Three-index conditions on a few orbitals: the chlorite ion (ClO₂⁻) with O1–Cl–O2 at 165°, (14e, 9o)

The model geometry is C2v, with these bond lengths in Å: each Cl–O 1.60. Angle: O1–Cl–O2 118°. From there the angle O1–Cl–O2 is set to 165°. H is the Coulomb Hamiltonian of 14 electrons in the 9 natural orbitals of a ¹A₁ CASSCF/def2-SVP solution, with 10 inner orbitals (6 a₁, 1 b₁, 3 b₂) kept full. This finite model is defined by its integrals in double precision, and its lower bounds say nothing about the continuum.

Orbitals (C2v labels; main atomic weights):
1 (b₁): π(Cl–O); Cl 3p 73%, O 2p 27%
2 (a₂): nonbonding π; O 2p 99%
3 (b₂): σ(Cl–O); O 2p 63%, Cl 3p 36%
4 (b₁): π*(Cl–O); O 2p 72%, Cl 3p 27%
5 (a₁): in-plane π(Cl–O); Cl 3p 62%, O 2p 29%
6 (a₁): σ*(Cl–O); O 2p 71%, Cl 3s 9%
7 (b₂): nonbonding; O 2p 95%
8 (a₁): in-plane π*(Cl–O); O 2p 73%, Cl 3p 22%
9 (b₂): σ*(Cl–O); Cl 3p 53%, O 2p 34%

The determinant Φ with occupations |222222200⟩ lies at −608.5987 hartree. E is H's lowest singlet eigenvalue, in millihartree (mEh) from there, and −E will be called the correlation energy. On which orbitals must T1 and T2′ be imposed to mend the DQG lower bound?

Energy bounds are rounded outwards (lower ones down, upper ones up). The gaps and percentages that follow come from the printed numbers.

⟨H⟩ is linear in the one- and two-electron density matrices (the moments), so its minimum under conditions that every state obeys is a lower bound, here certified in interval arithmetic. The minimizing moments are called the optimum. With annihilators a, occupations n = a†a and their total N, ⟨B†B⟩ ≥ 0 for any linear combination B of monomials aa (D), a†a† (Q) or a†a (G). For aaa (T1) or a†aa (T2), the three-electron terms cancel in ⟨B†B + BB†⟩ ≥ 0. T2′ is ⟨B†B + CC†⟩ ≥ 0, where C is of type a†aa and B adds single annihilators to it. The moments are spin-invariant, and obey the sum rules ⟨X(N − 14)⟩ = ⟨XS_z⟩ = 0 for X = 1 or a†a.

Full CI (151 ¹A₁ functions) gives a state Ψ with the leading weights |222222200⟩ 0.849, |222222020⟩ 0.097, |222221111⟩ 0.021, |222022220⟩ 0.0060, |222220202⟩ 0.0051, |221212211⟩ 0.0049 and occupations 2.000, 1.999, 1.988, 1.987, 1.982, 1.958, 1.773, 0.258, 0.054. Ψ proves E ≤ −146.245 and is numerically exact, so a lower bound's gap to that is its own slack. DQG gives E ≥ −154.63 in 0.2 s, a gap of 8.385 mEh, or 5.7% of the correlation energy.

Restricted to k orbitals, T1 and T2′ are matrices with one row for each operator, or k(2k² − k + 1) spin-adapted rows. The DQG optimum, with (uncertified) occupations 2.000, 1.998, 1.982, 1.982, 1.979, 1.948, 1.763, 0.285, 0.065, violates them by over 10⁻⁵ on 2 of the 36 pairs, 21 of the 84 triples and 77 of the 126 quadruples of orbitals. An eigenvalue is the least value of a condition's mean square over B with coefficients of norm 1. Each line below adds the conditions on one of the most violated sets to DQG, or on all sets of a size at once, as separate matrices.
orbitals | rows | lowest eigenvalue | E ≥ | DQG gap closed
{4,6} | 14 | −0.00056 | −154.62 | 0.1%
{4,8} | 14 | −0.00018 | −154.63 | 0%
{5,7,9} | 48 | −0.0021 | −154.59 | 0.5%
{3,7,9} | 48 | −0.0017 | −154.61 | 0.2%
{6,7,9} | 48 | −0.0016 | −154.59 | 0.5%
{6,7,8,9} | 116 | −0.0077 | −154.26 | 4.4%
{5,7,8,9} | 116 | −0.0049 | −154.46 | 2.0%
{5,6,7,9} | 116 | −0.0048 | −154.29 | 4.1%
{3,6,7,9} | 116 | −0.0040 | −154.29 | 4.1%
all pairs | 504 | – | −154.62 | 0.1%
all triples | 4032 | – | −154.53 | 1.2%

Now grow the best of those quadruples, 6 [σ*(Cl–O)], 7 [nonbonding], 8 [in-plane π*(Cl–O)] and 9 [σ*(Cl–O)], by adding each time the orbital that exposes the lowest eigenvalue. The DQG optimum violates T2′ on the set. Take B₁ = a†₇↓a₇↑a₆↑ and B₂ = a†₇↓a₉↑a₆↑ (braces are anticommutators).
rounded mean of | Ψ | DQG
{B₁†, B₁} = n₆↑n₇↑(1−n₇↓) + (1−n₆↑)(1−n₇↑)n₇↓ = n₇↓ + n₆↑n₇↑ − n₆↑n₇↓ − n₇↑n₇↓ | 0.0109 | 0.0087
{B₂†, B₂} = n₆↑(1−n₇↓)n₉↑ + (1−n₆↑)n₇↓(1−n₉↑) | 0.0023 | 0.0011
{B₁†, B₂} = [n₆↑(1−n₇↓) − (1−n₆↑)n₇↓]a†₇↑a₉↑ = (n₆↑ − n₇↓)a†₇↑a₉↑ | 0.0006 | 0.0040
In the last column the cross term's size exceeds the Cauchy–Schwarz limit √(0.0087×0.0011) = 0.0031. For B = B₁ − 2B₂, ⟨B†B + BB†⟩ = 0.0087 + 4×0.0011 − 4×0.0040 = −0.0029, against 0.0177 in Ψ. With 116 rows on {6,7,8,9} (0.2 s), E ≥ −154.26: 4.4% of the DQG gap is closed.

Adding orbital 1, 2, 3, 4 or 5 would expose an eigenvalue of −0.00050, −0.00041, −0.0054, −0.00097 or −0.0059, so 5 [in-plane π(Cl–O)] is next. The previous optimum violates T2′ on the enlarged set. Take B₁ = a†₆↓a₉↑a₇↑, B₂ = a†₇↓a₇↑a₆↑, B₃ = a†₅↓a₆↑a₅↑ and B₄ = a†₉↓a₉↑a₆↑, with {B₁†, B₃} = 0.
rounded mean of | Ψ | optimum
{B₁†, B₁} = (1−n₆↓)n₇↑n₉↑ + n₆↓(1−n₇↑)(1−n₉↑) = n₆↓ − n₆↓n₇↑ − n₆↓n₉↑ + n₇↑n₉↑ | 0.10312 | 0.11183
{B₂†, B₂} = n₆↑n₇↑(1−n₇↓) + (1−n₆↑)(1−n₇↑)n₇↓ | 0.01089 | 0.00969
{B₃†, B₃} = n₅↑(1−n₅↓)n₆↑ + (1−n₅↑)n₅↓(1−n₆↑) | 0.00503 | 0.00415
{B₄†, B₄} = n₆↑n₉↑(1−n₉↓) + (1−n₆↑)(1−n₉↑)n₉↓ | 0.00510 | 0.00263
{B₁†, B₂} = −[n₇↑ + (1−n₇↑)]a†₇↓a†₉↑a₆↓a₆↑ = −a†₇↓a†₉↑a₆↓a₆↑ | −0.00347 | −0.00537
{B₁†, B₄} = −[n₉↑ + (1−n₉↑)]a†₇↑a†₉↓a₆↓a₆↑ = −a†₇↑a†₉↓a₆↓a₆↑ | 0.00347 | 0.00537
{B₂†, B₃} = −[n₆↑ + (1−n₆↑)]a†₅↓a†₇↑a₇↓a₅↑ = −a†₅↓a†₇↑a₇↓a₅↑ | 0.00218 | 0.00299
{B₂†, B₄} = [n₆↑ + (1−n₆↑)]a†₇↑a†₉↓a₉↑a₇↓ = a†₇↑a†₉↓a₉↑a₇↓ | 0.00115 | 0.00328
{B₃†, B₄} = −[n₆↑ + (1−n₆↑)]a†₅↑a†₉↓a₉↑a₅↓ = −a†₅↑a†₉↓a₉↑a₅↓ | −0.00052 | −0.00119
For B = B₁ + 5B₂ − 6B₃ − 9B₄, the last column gives ⟨B†B + BB†⟩ = 0.11183 + 25×0.00969 + 36×0.00415 + 81×0.00263 − 10×0.00537 − 18×0.00537 − 60×0.00299 − 90×0.00328 − 108×0.00119 = −0.03697, against 0.58193 in Ψ. With 230 rows on {5,6,7,8,9} (0.3 s), E ≥ −153.38: 15% of the DQG gap is closed.

Adding orbital 1, 2, 3 or 4 would expose an eigenvalue of −0.00083, −0.00075, −0.0071 or −0.00096, so 3 [σ(Cl–O)] is next. The previous optimum violates T1 on the enlarged set. Take B₁ = a₆↓a₆↑a₃↑, B₂ = a₉↓a₉↑a₃↑ and B₃ = a₉↑a₈↓a₆↑.
rounded mean of | Ψ | optimum
{B₁†, B₁} = n₃↑n₆↑n₆↓ + (1−n₃↑)(1−n₆↑)(1−n₆↓) = 1 − n₃↑ − n₆↑ − n₆↓ + n₃↑n₆↑ + n₃↑n₆↓ + n₆↑n₆↓ | 0.9604 | 0.9545
{B₂†, B₂} = n₃↑n₉↑n₉↓ + (1−n₃↑)(1−n₉↑)(1−n₉↓) | 0.0078 | 0.0086
{B₃†, B₃} = n₆↑n₈↓n₉↑ + (1−n₆↑)(1−n₈↓)(1−n₉↑) | 0.0040 | 0.0064
{B₁†, B₂} = [n₃↑ + (1−n₃↑)]a†₆↑a†₆↓a₉↓a₉↑ = a†₆↑a†₆↓a₉↓a₉↑ | −0.0777 | −0.0917
{B₁†, B₃} = −[n₆↑ + (1−n₆↑)]a†₃↑a†₆↓a₉↑a₈↓ = −a†₃↑a†₆↓a₉↑a₈↓ | −0.0110 | −0.0138
{B₂†, B₃} = −[n₉↑ + (1−n₉↑)]a†₃↑a†₉↓a₈↓a₆↑ = −a†₃↑a†₉↓a₈↓a₆↑ | 0.0003 | −0.0007
For B = B₁ + 9B₂ + 3B₃, the last column gives ⟨B†B + BB†⟩ = 0.9545 + 81×0.0086 + 9×0.0064 − 18×0.0917 − 6×0.0138 − 54×0.0007 = −0.0625, against 0.1798 in Ψ.
The previous optimum violates T2′ on the enlarged set. Take B₁ = a†₈↓a₆↑a₃↑ and B₂ = a†₇↓a₉↑a₃↑.
rounded mean of | Ψ | optimum
{B₁†, B₁} = n₃↑n₆↑(1−n₈↓) + (1−n₃↑)(1−n₆↑)n₈↓ = n₈↓ + n₃↑n₆↑ − n₃↑n₈↓ − n₆↑n₈↓ | 0.8577 | 0.8422
{B₂†, B₂} = n₃↑(1−n₇↓)n₉↑ + (1−n₃↑)n₇↓(1−n₉↑) | 0.0091 | 0.0065
{B₁†, B₂} = [n₃↑ + (1−n₃↑)]a†₆↑a†₇↓a₉↑a₈↓ = a†₆↑a†₇↓a₉↑a₈↓ | 0.0754 | 0.0806
In the last column the cross term's size exceeds the Cauchy–Schwarz limit √(0.8422×0.0065) = 0.0740. For B = B₁ − 9B₂, ⟨B†B + BB†⟩ = 0.8422 + 81×0.0065 − 18×0.0806 = −0.0821, against 0.2376 in Ψ. With 402 rows on {3,5,6,7,8,9} (0.6 s), E ≥ −150.36: 51% of the DQG gap is closed.

Adding orbital 1, 2 or 4 would expose an eigenvalue of −0.00055, −0.0019 or −0.0031, so 4 [π*(Cl–O)] is next. With 644 rows on {3,4,5,6,7,8,9} (0.9 s), E ≥ −149.86: 57% of the DQG gap is closed.

Adding orbital 1 or 2 would expose an eigenvalue of −0.00077 or −0.0027, so 2 [nonbonding π] is next. The previous optimum violates T2′ on the enlarged set. Take B₁ = a†₉↓a₃↑a₂↑, B₂ = a†₈↓a₄↑a₃↑, B₃ = a†₄↓a₆↑a₃↑ and B₄ = a†₂↓a₉↑a₃↑.
rounded mean of | Ψ | optimum
{B₁†, B₁} = n₂↑n₃↑(1−n₉↓) + (1−n₂↑)(1−n₃↑)n₉↓ = n₉↓ + n₂↑n₃↑ − n₂↑n₉↓ − n₃↑n₉↓ | 0.96947 | 0.96550
{B₂†, B₂} = n₃↑n₄↑(1−n₈↓) + (1−n₃↑)(1−n₄↑)n₈↓ | 0.86716 | 0.84101
{B₃†, B₃} = n₃↑(1−n₄↓)n₆↑ + (1−n₃↑)n₄↓(1−n₆↑) | 0.00641 | 0.02078
{B₄†, B₄} = (1−n₂↓)n₃↑n₉↑ + n₂↓(1−n₃↑)(1−n₉↑) | 0.00046 | 0.00141
{B₁†, B₂} = [n₃↑ + (1−n₃↑)]a†₂↑a†₈↓a₉↓a₄↑ = a†₂↑a†₈↓a₉↓a₄↑ | 0.00077 | 0.00224
{B₁†, B₃} = [n₃↑ + (1−n₃↑)]a†₂↑a†₄↓a₉↓a₆↑ = a†₂↑a†₄↓a₉↓a₆↑ | −0.00002 | −0.00083
{B₁†, B₄} = [n₃↑ + (1−n₃↑)]a†₂↑a†₂↓a₉↓a₉↑ = a†₂↑a†₂↓a₉↓a₉↑ | −0.00827 | −0.02994
{B₂†, B₃} = −[n₃↑ + (1−n₃↑)]a†₄↑a†₄↓a₈↓a₆↑ = −a†₄↑a†₄↓a₈↓a₆↑ | 0.00029 | 0.00032
{B₂†, B₄} = −[n₃↑ + (1−n₃↑)]a†₂↓a†₄↑a₉↑a₈↓ = −a†₂↓a†₄↑a₉↑a₈↓ | −0.00813 | −0.01556
{B₃†, B₄} = −[n₃↑ + (1−n₃↑)]a†₂↓a†₆↑a₉↑a₄↓ = −a†₂↓a†₆↑a₉↑a₄↓ | 0.00070 | 0.00286
For B = B₁ + B₂ − 5B₃ + 37B₄, the last column gives ⟨B†B + BB†⟩ = 0.96550 + 0.84101 + 25×0.02078 + 1369×0.00141 + 2×0.00224 + 10×0.00083 − 74×0.02994 − 10×0.00032 − 74×0.01556 − 370×0.00286 = −0.15932, against 1.15286 in Ψ. With 968 rows on {2,3,4,5,6,7,8,9} (2.3 s), E ≥ −147.849: 81% of the DQG gap is closed.

Orbital 1 [π(Cl–O)] comes last. The previous optimum violates T2′ on the enlarged set. Take B₁ = a†₉↓a₃↑a₁↑, B₂ = a†₈↓a₆↑a₁↑, B₃ = a†₆↓a₆↑a₁↑ and B₄ = a†₃↓a₉↑a₁↑.
rounded mean of | Ψ | optimum
{B₁†, B₁} = n₁↑n₃↑(1−n₉↓) + (1−n₁↑)(1−n₃↑)n₉↓ = n₉↓ + n₁↑n₃↑ − n₁↑n₉↓ − n₃↑n₉↓ | 0.96967 | 0.96817
{B₂†, B₂} = n₁↑n₆↑(1−n₈↓) + (1−n₁↑)(1−n₆↑)n₈↓ | 0.86111 | 0.84993
{B₃†, B₃} = n₁↑n₆↑(1−n₆↓) + (1−n₁↑)(1−n₆↑)n₆↓ | 0.01320 | 0.01382
{B₄†, B₄} = n₁↑(1−n₃↓)n₉↑ + (1−n₁↑)n₃↓(1−n₉↑) | 0.00263 | 0.00245
{B₁†, B₂} = −[n₁↑ + (1−n₁↑)]a†₃↑a†₈↓a₉↓a₆↑ = −a†₃↑a†₈↓a₉↓a₆↑ | 0.00156 | 0.00143
{B₁†, B₃} = −[n₁↑ + (1−n₁↑)]a†₃↑a†₆↓a₉↓a₆↑ = −a†₃↑a†₆↓a₉↓a₆↑ | −0.00155 | −0.00182
{B₁†, B₄} = −[n₁↑ + (1−n₁↑)]a†₃↑a†₃↓a₉↓a₉↑ = −a†₃↑a†₃↓a₉↓a₉↑ | 0.04504 | 0.04683
{B₂†, B₃} = −[n₁↑n₆↑ − (1−n₁↑)(1−n₆↑)]a†₆↓a₈↓ = (1 − n₁↑ − n₆↑)a†₆↓a₈↓ | 0.00095 | 0.00061
{B₂†, B₄} = −[n₁↑ + (1−n₁↑)]a†₃↓a†₆↑a₉↑a₈↓ = −a†₃↓a†₆↑a₉↑a₈↓ | 0.01025 | 0.01058
{B₃†, B₄} = −[n₁↑ + (1−n₁↑)]a†₃↓a†₆↑a₉↑a₆↓ = −a†₃↓a†₆↑a₉↑a₆↓ | −0.00155 | −0.00182
For B = 3B₁ + B₂ − 7B₃ − 56B₄, the last column gives ⟨B†B + BB†⟩ = 9×0.96817 + 0.84993 + 49×0.01382 + 3136×0.00245 + 6×0.00143 + 42×0.00182 − 336×0.04683 − 14×0.00061 − 112×0.01058 − 784×0.00182 = −0.34640, against 1.04714 in Ψ. With 1,386 rows on {1,2,3,4,5,6,7,8,9} (3.5 s), E ≥ −146.985: 91% of the DQG gap is closed, and 0.740 mEh (0.51% of the correlation energy) is left.

Leaving one orbital out loses part of the full gain, from DQG to T1 and T2′ on all orbitals:
orbital | occupation in Ψ | E ≥ | share of the full gain lost
1 [π(Cl–O)] | 2.000 | −147.849 | 11%
2 [nonbonding π] | 1.999 | −149.32 | 31%
3 [σ(Cl–O)] | 1.988 | −152.79 | 76%
4 [π*(Cl–O)] | 1.987 | −149.28 | 30%
5 [in-plane π(Cl–O)] | 1.982 | −151.71 | 62%
6 [σ*(Cl–O)] | 1.958 | −153.48 | 85%
7 [nonbonding] | 1.773 | −153.11 | 80%
8 [in-plane π*(Cl–O)] | 0.258 | −153.55 | 86%
9 [σ*(Cl–O)] | 0.054 | −154.18 | 94%

So 6 of the 9 orbitals, with 29% of the rows, bring 56% of what all 9 gain.